Hydrogen in a hard sphere with a field gradient, an electric field and a magnetic field

In atomic units and without spin, H = ½(p + A)² − 1/r − 0.06(2z² − x² − y²) + 0.1z, with A = 0.45(−y, x, 0), in the continuum ball r < 4, with ψ = 0 at its wall. Enclose E, the lowest level with L_z = 0. Levels are counted within that sector.

Bounds are rounded outwards (lower ones and floors down, upper ones up). Gaps come from the printed numbers.

Split off U = −0.06(2z² − x² − y²) + 0.1z + 0.10125(x² + y²), which is at least −1.92 − 0.4 = −2.32 in the ball. The rest, including 0.45L_z, separates, and local energies bound its first levels:
level | orbital | at least | with U = −2.32
1 | 1s | −0.4833 | −2.8033
2 | 2p | 0.1435 | −2.1765
3 | 2s | 0.4202 | −1.8998
4 | 3d | 0.6213 | −1.6987
5 | 4f | 1.1430 | −1.1770
6 | 3p | 1.2615 | −1.0585
7 | 5g | 1.7299 | −0.5901
8 | 3s | 1.8727 | −0.4473
9 | 4d | 2.0684 | −0.2516
10 | 6h | 2.3869 | 0.0669
11 | 5f | 2.9223 | 0.6023

Try f = (4 − r)Y(0, 0), where Y(ℓ, m) are normalized spherical harmonics with Condon–Shortley signs.
  (2z² − x² − y²)Y(0, 0) = r²[(2√5/5)Y(2, 0)], and ⟨r²⟩ = 32/7.
  zY(0, 0) = r[(√3/3)Y(1, 0)], and ⟨r⟩ = 2.
  (x² + y²)Y(0, 0) = r²[(2/3)Y(0, 0) − (2√5/15)Y(2, 0)], and ⟨r²⟩ = 32/7.
With ⟨½p²⟩ = 5/16 and ⟨1/r⟩ = 5/8, E ≤ 0.3125 − 0.625 + 54/175 ≤ −0.0039, and the variance is 0.5743. Temple's bound E ≥ ⟨H⟩ − variance/(ρ − ⟨H⟩) needs a floor ρ under level 2 but above ⟨H⟩, and −2.1765 is too low.

To raise it, replace U by sU − 2.32(1 − s), so that every level rises with s. A floor ρ for one level then stays valid at larger s. There, each negative root of (H − ρ)v = μ(H − ρ)²v in a basis gives a floor ρ + 1/μ for one of the levels below (Lehmann). With 105 polynomials, and each s chosen beforehand from their Ritz values:
s | floor used | new floors, from level 1 | seconds, given the matrices
0.2 | 0.6023 for level 11 | −2.3125, −1.7303, −1.4110, −1.1752, −0.7320, −0.5644, −0.1104, 0.0483, 0.2839, 0.5576 | 0.006
0.25 | 0.5576 for level 10 | −2.1909, −1.6220, −1.3014, −1.0350, −0.6295, −0.4343, 0.0041, 0.1640, 0.4301 | 0.006
0.35 | 0.4301 for level 9 | −1.9491, −1.4096, −1.0890, −0.7511, −0.4277, −0.1731, 0.2265, 0.3947 | 0.01
0.4 | 0.3947 for level 8 | −1.8289, −1.3056, −0.9849, −0.6090, −0.3276, −0.0429, 0.3346 | 0.01
0.5 | 0.3346 for level 7 | −1.5899, −1.1019, −0.7787, −0.3272, −0.1270, 0.2160 | 0.01
0.65 | 0.2160 for level 6 | −1.2359, −0.8070, −0.4717, 0.0771, 0.1858 | 0.005
0.9 | 0.0771 for level 4 | −0.6646, −0.3360, 0.0395 | 0.005
1 | 0.0395 for level 3 | −0.4476, −0.1486 | 0.005
With ρ = −0.1486 as the floor for level 2, the single function f still gives nothing. Four orthogonal functions, each normalized, do better:
function | row of H | row of H² | coefficient
(4 − r)Y(0, 0) | −0.004, 0.535, 0.123, −0.463 | 0.574, 0.639, 0.001, −0.638 | 5
(4 − r)(r − 2)Y(0, 0) | 0.535, 0.797, 0.082, −0.490 | 0.639, 2.274, 0.125, −1.460 | −1
r(4 − r)Y(1, 0) | 0.123, 0.082, 0.169, 0.133 | 0.001, 0.125, 0.519, −0.023 | −1
r²(4 − r)Y(2, 0) | −0.463, −0.490, 0.133, 0.863 | −0.638, −1.460, −0.023, 2.323 | 1
That mixture has ⟨H⟩ ≈ −8.603/28 ≈ −0.307, ⟨H²⟩ ≈ 9.902/28 ≈ 0.354 and variance 0.260, so −2.0 ≤ E ≤ −0.3.

Lehmann's lower bound is Temple's for the best mixture. Here it and Ritz's upper bound use polynomials in r, x, y and z that vanish at the wall, and Δ ≈ 0.299 is the distance to level 2.
degree | functions | Lehmann from −0.1486 | Ritz | gap/Δ | seconds, given the matrices
1 | 1 | no bound | −0.0039 | – | 0.004
2 | 3 | −2.7 | −0.2 | 8.4 | 0.004
3 | 6 | −0.78 | −0.40 | 1.3 | 0.004
4 | 10 | −0.483 | −0.429 | 0.18 | 0.004
5 | 15 | −0.456 | −0.441 | 0.050 | 0.004
7 | 28 | −0.44801 | −0.44718 | 0.0028 | 0.005
9 | 45 | −0.447580 | −0.447544 | 1.2e-4 | 0.006
11 | 66 | −0.4475624 | −0.4475570 | 1.8e-5 | 0.007
14 | 105 | −0.447557275 | −0.447557252 | 7.7e-8 | 0.01
The first floor, −2.1765, is below E itself.

The best function has ⟨2z² − x² − y²⟩ ≈ 3.66 (f has 0), ⟨z⟩ ≈ −0.933 (f has 0) and ⟨x² + y²⟩ ≈ 1.12 (f has 3.05), and its largest weights are 0.7678 on Y(0, 0), 0.1059 on Y(1, 0), 0.0989 on Y(2, 0), 0.0184 on Y(3, 0) and 0.0076 on Y(4, 0) (uncertified).

Scaling the applied fields:
factor | steps in s | level 2's floor before | after | lower | upper
0.1 | 1 | −0.0885 | 0.1191 | −0.482160 | −0.482159
0.3 | 2 | −0.5525 | 0.0709 | −0.474296 | −0.474295
0.7 | 6 | −1.4805 | −0.0450 | −0.448497 | −0.448496
1 | 8 | −2.1765 | −0.1486 | −0.447558 | −0.447557
At factor 1.3 no bound was found.